Boundary terms in a cluster bound for the Kondo–Heisenberg model on the sawtooth chain at n = 1/3

Spin-½ electrons move on an infinite one-dimensional lattice with sites A and B in each cell. Each site i also has a localized spin ½, labelled i′. Each cell's bonds, with the far end's cell offset in brackets, are of two types:
  α (base): A–A(1)
  β (teeth): A–B, B–A(1)
Coordination numbers are 4 for A, and 2 for B.

  H = Σ_bonds [−t T_ij + J′ S_i′·S_j′] + Σ_sites J_K S_i·S_i′,

with T_ij = Σ_σ (c†_iσ c_jσ + h.c.), n_i = n_i↑ + n_i↓ and S_i the spin at i. Here t = 1, J′ = 0.5 and J_K = −4. There are n = 1/3 electrons per site, or 2/3 per cell, and e is the ground-state energy per site.

Take the cluster A0 B0 A1 B1, with sites numbered 1 to 4 in that order. Sites are named by position, so B1 is site B of cell 1. Which equalities between the means of equivalent operators raise its lower bound on e most, starting from equal weights?

Bounds are rounded outwards (lower ones down, upper ones up). Gaps and percentages come from the printed numbers.

Averaging a ground state over the lattice's symmetries keeps its energy and gives equivalent terms equal means. So if a cluster operator h has the same total coefficient, for each type of term, as one cell of H − μ Σ n_i, then 2e − (2/3)μ = ⟨h⟩, which is at least the lowest level λ of h over all sectors of particle number and Sᶻ. Each bound has its own best μ, and a cluster's means refer to a mixture of the lowest states of h with the right density. The cluster has the bonds α 13, β 12 23 34. Equal weights give
  h = −T_13 − (2/3)(T_12 + T_23 + T_34) − 2(S_1·S_1′ + S_2·S_2′ + S_3·S_3′ + S_4·S_4′) + 0.5 S_1′·S_3′ + (1/3)(S_1′·S_2′ + S_2′·S_3′ + S_3′·S_4′) − μ[0.5(n_1 + n_2 + n_3 + n_4)],
and e ≥ −1.5030 at μ ≈ −3.51. The largest sector has 346 states. Some of the means that should agree are (uncertified)
  S_1·S_1′ 0.058, S_3·S_3′ 0.087;
  S_2·S_2′ 0.051, S_4·S_4′ 0.010;
  T_12 0.658, T_23 0.782, T_34 0.376;
  S_1′·S_2′ −0.668, S_2′·S_3′ 0.153, S_3′·S_4′ −0.633;
  n_1 0.416, n_3 0.528;
  n_2 0.310, n_4 0.080.

Upper bounds come from trial states. Uncorrelated sites, filled at random so as to minimize just the on-site terms, have energy −1/3. A Fermi sea among frozen local spins (a net spin of 0.03 per site) gives e ≤ −1.1440. Matrix-product states of bond dimension 16, 40 and 100 give e ≤ −1.2731, −1.2911 and −1.2934. A gap is the distance from a lower bound to −1.2934, relative to the energy −1/3 + 1.2934 ≈ 0.9601 gained over the uncorrelated sites.

If operators F and G are equivalent in the lattice, a multiple of F − G may be added to h, and the best one forces ⟨F⟩ = ⟨G⟩. We write S_ij = ½ c†_i σ c_j + h.c. (σ being the Pauli matrices). For the five types of operator whose means disagree most, among simple ones on up to three orbitals, imposing just the most violated relation gives
  S_2′·S_3′ − S_1′·S_2′, with mean 0.821: e ≥ −1.4878;
  n_1 S_2′·S_3′ − n_3 S_1′·S_2′, with mean 0.425: e ≥ −1.4837;
  T_23 − T_34, with mean 0.406: e ≥ −1.4708;
  n_3 S_2′·S_3′ − n_3 S_3′·S_4′, with mean 0.405: e ≥ −1.4742;
  n_2 S_2′·S_3′ − n_2 S_1′·S_2′, with mean 0.247: e ≥ −1.4855.
Each step below makes such trials and keeps the best, reoptimizing all coefficients. An arrow is a translation, and ~ another symmetry.
step | F | G | their sites | ⟨F⟩, ⟨G⟩ before | both after | lower bound | its rise as a share of the starting gap
1 | T_23 | T_34 | B0 A1 ~ A1 B1 | 0.782, 0.376 | 0.605 | −1.4708 | 15%
2 | n_3 S_2′·S_3′ | n_3 S_3′·S_4′ | A1 B0 ~ A1 B1 | 0.068, −0.346 | −0.156 | −1.4471 | 11%
3 | n_1 S_1′·S_2′ | n_3 S_2′·S_3′ | A0 B0 ~ A1 B0 | 0.006, −0.156 | −0.102 | −1.4416 | 2.6%
4 | S_2′·S_3′ | S_3′·S_4′ | B0 A1 ~ A1 B1 | −0.111, −0.361 | −0.251 | −1.4355 | 2.9%
5 | S_1′·S_23 | S_3′·S_12 | A0 B0 A1 ~ A1 A0 B0 | 0.021, −0.030 | −0.004 | −1.4331 | 1.1%
6 | n_3 | n_1 | A1 → A0 | 0.516, 0.433 | 0.476 | −1.4307 | 1.1%
7 | S_1′·S_2′ | S_3′·S_4′ | A0 B0 → A1 B1 | −0.143, −0.246 | −0.248 | −1.4283 | 1.1%
8 | S_3·S_4′ | S_2′·S_3 | A1 B1 ~ B0 A1 | −0.024, −0.053 | −0.043 | −1.4274 | 0.4%
9 | n_3 S_1·S_2′ | n_1 S_2′·S_3 | A1 A0 B0 ~ A0 B0 A1 | 0.005, −0.004 | 0.001 | −1.4269 | 0.2%
10 | S_1′·S_13 | S_3′·S_13 | A0 A1 ~ A1 A0 | 0.105, 0.085 | 0.095 | −1.4263 | 0.3%
11 | S_3′·S_34 | S_3′·S_23 | A1 B1 ~ A1 B0 | 0.068, 0.060 | 0.062 | −1.4259 | 0.2%
12 | S_4′·S_34 | S_2′·S_23 | B1 A1 ~ B0 A1 | 0.043, 0.033 | 0.037 | −1.4257 | 0.1%

At step 2 the largest mismatch, 0.777 between S_2′·S_3′ and S_1′·S_2′, would have gained 0.0129, against 0.0237 for the one kept. Steps 2, 3, 5, 8, 9, 10, 11 and 12 bring in operators that h did not contain. Rounded to three decimals, the final certificate, at μ = −3.375, adds to h
  0.364(T_23 − T_34) + 0.097(n_3 S_2′·S_3′ − n_3 S_3′·S_4′) − 0.053(n_1 S_1′·S_2′ − n_3 S_2′·S_3′) + 0.089(S_2′·S_3′ − S_3′·S_4′) + 0.008(S_1′·S_23 − S_3′·S_12) + 0.184(n_3 − n_1) + 0.103(S_1′·S_2′ − S_3′·S_4′) + 0.069(S_3·S_4′ − S_2′·S_3) + 0.211(n_3 S_1·S_2′ − n_1 S_2′·S_3) + 0.142(S_1′·S_13 − S_3′·S_13) + 0.294(S_3′·S_34 − S_3′·S_23) + 0.087(S_4′·S_34 − S_2′·S_23).
With 0, 1, 2, … electrons the lowest levels are about −0.44, −0.601, −0.601, 0.31, 1.66, 3.80, 6.32, 9.45, 12.93. The proved minimum gives e ≥ [−0.6015 − 3.375 × 2/3]/2 ≥ −1.4258. A separate certificate, not shown, has less rounded coefficients, and its own minimum over all particle numbers gives −1.4257.

Optimizing the weights of H's terms imposes 8 relations and gives −1.4265. Whole families (on any orbitals, primed or not), with d_i = n_i↑ n_i↓, P_ij = c†_i↑ c†_i↓ c_j↓ c_j↑ + h.c., X_ij = Σ_σ (c†_iσ c_jσ + h.c.) n_i,−σ, Y_ij = Σ_σ (c†_iσ c_jσ + h.c.)(n_i,−σ − n_j,−σ)² and R_kij = c†_k↑ c†_k↓ (c_i↓ c_j↑ + c_j↓ c_i↑) + h.c., add to that:
family | more relations | lower bound | share of that gap closed
+ n_k S_i·S_j | 28 | −1.4250 | 1.1%
+ S_i·S_j | 8 | −1.4258 | 0.5%
+ S_k·S_ij | 10 | −1.4258 | 0.5%
+ d_k S_i·S_j | 28 | −1.4259 | 0.5%
+ n_k T_ij | 2 | −1.4264 | 0.1%
+ X_ij | 6 | −1.4264 | 0.1%
+ Y_ij | 2 | −1.4264 | 0.1%
+ the families on up to two orbitals together | 30 | −1.4257 | 0.6%
+ the families on up to three orbitals together | 102 | −1.4239 | 2.0%
The single families' largest mismatches at the optimized weights are n_3 S_2′·S_3′ −0.070 against n_3 S_3′·S_4′ −0.113; S_1′·S_3 −0.002 against S_1·S_3′ −0.009; S_1′·S_13 0.096 against S_3′·S_13 0.091; d_3 S_2′·S_3′ 0.005 against d_1 S_1′·S_2′ −0.007; n_1 T_23 0.111 against n_3 T_12 0.105; X_12 0.094 against X_32 0.089; Y_34 0.130 against Y_23 0.123.
The families n_i n_j, d_i, P_ij, n_i d_j, d_i d_j, R_kij and d_k T_ij, with 18 relations in all, gain next to nothing alone and have no row. The last row took 7 s from a warm start, and the twelve chosen relations reach 98% of its gain over their starting point.

The gap 0.1305 of the best bound splits among the terms of H by the difference of their uncertified means:
term | coefficient per site | mean in the bound | in the best trial state | part of the gap
S_i·S_i′ on A | −2 | 0.084 | 0.071 | 0.026
S_i·S_i′ on B | −2 | 0.028 | 0.037 | −0.018
T_ij on α bonds | −0.5 | 0.936 | 0.706 | 0.115
S_i′·S_j′ on α bonds | 0.25 | −0.184 | −0.013 | 0.043
T_ij on β bonds | −1 | 0.554 | 0.545 | 0.009
S_i′·S_j′ on β bonds | 0.5 | −0.262 | −0.349 | −0.044

Result: −1.4239 ≤ e ≤ −1.2934, a gap of 14%. The lower bound comes from adding the families on up to three orbitals together, by a separate certificate that is not shown. The best mean-field energy found, −1.1440, is too high by 0.1494 to 0.2799.